An electron in a hexagonal nanocrystal with 19 facets

In nm, the crystal is cut out by x ≤ 5, z ≤ 4, x − z ≤ 5 and 2x − z ≤ 9, with their images under rotations by 60° about z. Bound the lowest eigenvalue λ of the continuum −∇² with hard walls, and the confinement energy 38.1λ/m meV for an effective mass of m = 0.04 electron masses.

Bounds are rounded outwards (lower ones down, upper ones up). Gaps, percentages and energies in meV come from the printed bounds.

facet | copies | corners | area | distance from (0, 0, 0) | copies×area/distance
x = 5 | 6 | (5, −5√3/3, 1), (5, 5√3/3, 1), (5, 5√3/3, 4), (5, −5√3/3, 4) | 10√3 | 5 | 12√3
z = 4 | 1 | (−5, −5√3/3, 4), (0, −10√3/3, 4), (5, −5√3/3, 4), (5, 5√3/3, 4), (0, 10√3/3, 4), (−5, 5√3/3, 4) | 50√3 | 4 | 25√3/2
x − z = 5 | 6 | (0, 0, −5), (4, 4√3/3, −1), (4, −4√3/3, −1) | 16√6/3 | 5√2/2 | 64√3/5
2x − z = 9 | 6 | (4, −4√3/3, −1), (4, 4√3/3, −1), (5, 5√3/3, 1), (5, −5√3/3, 1) | 3√15 | 9√5/5 | 10√3

The volume is 100√3 + 200√3/3 + 160√3/3 + 54√3 = 274√3, and a ball of that volume has a lower level (Faber–Krahn), so λ ≥ 0.4215. A trial state that is constant on scaled copies of the surface gives λ ≤ π²Σ(area/distance)/(3×volume) ≈ π²×81.926/(3×474.58), at most 0.5680.

The section at height z has the area S = 50√3 + 20√3 z + 2√3 z² for −5 ≤ z ≤ −1, 81√3/2 + 9√3 z + √3 z²/2 for −1 ≤ z ≤ 1 and 50√3 for 1 ≤ z ≤ 4. By Faber–Krahn in the plane it costs at least V = (2.4048255…)²π/S, so the lowest level of −f″ + Vf is a lower bound. With each slab's least V, integrate −f″ + Vf = 0.429f downwards from f(4) = 0:

down to z | largest S | V ≥ | −f′/f
3.5 | 86.60 | 0.209 | 1.96
3 | 86.60 | 0.209 | 0.926
2.5 | 86.60 | 0.209 | 0.553
2 | 86.60 | 0.209 | 0.344
1.5 | 86.60 | 0.209 | 0.197
1 | 86.60 | 0.209 | 0.077
0.5 | 86.60 | 0.209 | −0.033
0 | 78.16 | 0.232 | −0.136
−0.5 | 70.148 | 0.259 | −0.238
−1 | 62.57 | 0.290 | −0.351
−1.5 | 55.43 | 0.327 | −0.489
−2 | 42.44 | 0.428 | −0.648
−2.5 | 31.18 | 0.582 | −0.842
−3 | 21.65 | 0.839 | −1.09
−3.5 | 13.86 | 1.31 | −1.36
−4 | 7.794 | 2.33 | −1.32
−4.5 | 3.464 | 5.24 | 0.830
−5 | 0.8660 | 20.9 | 4.46

With no node, λ ≥ 0.429. Among states even under x → −x and y → −y, Liu's Crouzeix–Raviart bound (11822 faces) puts the first two levels above 0.443 and 0.915. Given the second, Lehmann–Goerisch turns each Ritz upper bound into a lower one, here with polynomials on 71 tetrahedra:

degree | functions | lower | upper | gap/upper | time
2 | 85 | 0.464 | 0.497 | 6.6% | 20 ms
3 | 296 | 0.4801 | 0.4816 | 0.31% | 40 ms
4 | 714 | 0.48075 | 0.48108 | 0.069% | 0.1 s
6 | 2455 | 0.480916 | 0.480975 | 0.012% | 0.6 s

With 0.480916 ≤ λ ≤ 0.480975, the energy is 458.072 to 458.129 meV, of which Faber–Krahn proves 88% and the slices 89%. The lowest level that is odd under x → −x lies in [0.87748, 0.87845], by the same method, so it is 377.67 to 378.66 meV higher.